Proving the ground-state spin of a six-site cluster with 10 bonds as a site energy varies

The six sites have one orbital each, and the 10 bonds are 1–2–3–4–5–6, 1–3, 1–5, 2–5, 3–5 and 3–6. The Hamiltonian is H = −t Σ hᵢⱼ + U Σ nᵢ↑nᵢ↓, where hᵢⱼ = Σσ (c†ᵢσ cⱼσ + h.c.) hops along a bond. Here t = 1 and U = 8, so energies are in units of t.

Let H(λ) be this Hamiltonian with the energy of sites 1 and 2 lowered by λ. E(S) is the finite model's lowest energy with five electrons and total spin S. Which spin is lowest at each point of 2 ≤ λ ≤ 5?

Lower bounds are rounded down, intervals where the spin is proved are rounded inwards, and those that contain a crossing outwards. Percentages come from the printed intervals.

Values on a grid prove nothing in between, but each E is a minimum of functions linear in λ, and so is concave. It therefore lies above the chord through any two lower bounds, between their points, and below the straight line ⟨H(λ)⟩ of any one trial state, whose slope is that state's occupation of the shifted sites, with a minus sign. The lower bounds below come from verified Cholesky factorizations (the numbers of multiplets are 210 for S = 1/2 and 84 for S = 3/2; 0.09 s in all), and the lines from the lowest state at each point, rounded upwards.

λ | E(1/2) ≥ | line above E(1/2) | E(3/2) ≥ | line above E(3/2) | other spins ≥
2 | −8.3534 | −4.4637 − 1.9447λ | −8.2152 | −4.176 − 2.0195λ | −5.9096
3.5 | −11.3045 | −4.3496 − 1.987λ | −11.2924 | −3.9932 − 2.0854λ | −8.8247
3.62 | −11.5431 | −4.3393 − 1.9899λ | −11.5430 | −3.9716 − 2.0915λ | −9.0596
5 | −14.3131 | −4.1819 − 2.0262λ | −14.4852 | −3.5914 − 2.1787λ | −11.7721

The lines above E(1/2) from λ = 2 and 3.5 meet at λ ≈ 2.6974, at a height of −9.7093. The nearest rival chord, under E(3/2), is at −9.6459 there and clears both ends too, so S = 1/2 on that whole interval. The points were chosen one at a time, each near the middle of a long stretch that was still open. Using every interval's chords and the lines from its two ends, they decide this much:

point added | proved | share of the range left open
2 and 5 | S = 1/2 on (2, 2.94); S = 3/2 on (4.11, 5) | 39%
3.5 | S = 1/2 on (2, 3.58); S = 3/2 on (3.66, 5) | 2.7%
3.62 | S = 1/2 on (2, 3.617); S = 3/2 on (3.624, 5) | 0.23%

The doublet and the quartet cross somewhere in 3.617 ≤ λ ≤ 3.624. At λ = 3.62 their lines' slopes are −1.9899 and −2.0915, so raising λ favours the quartet.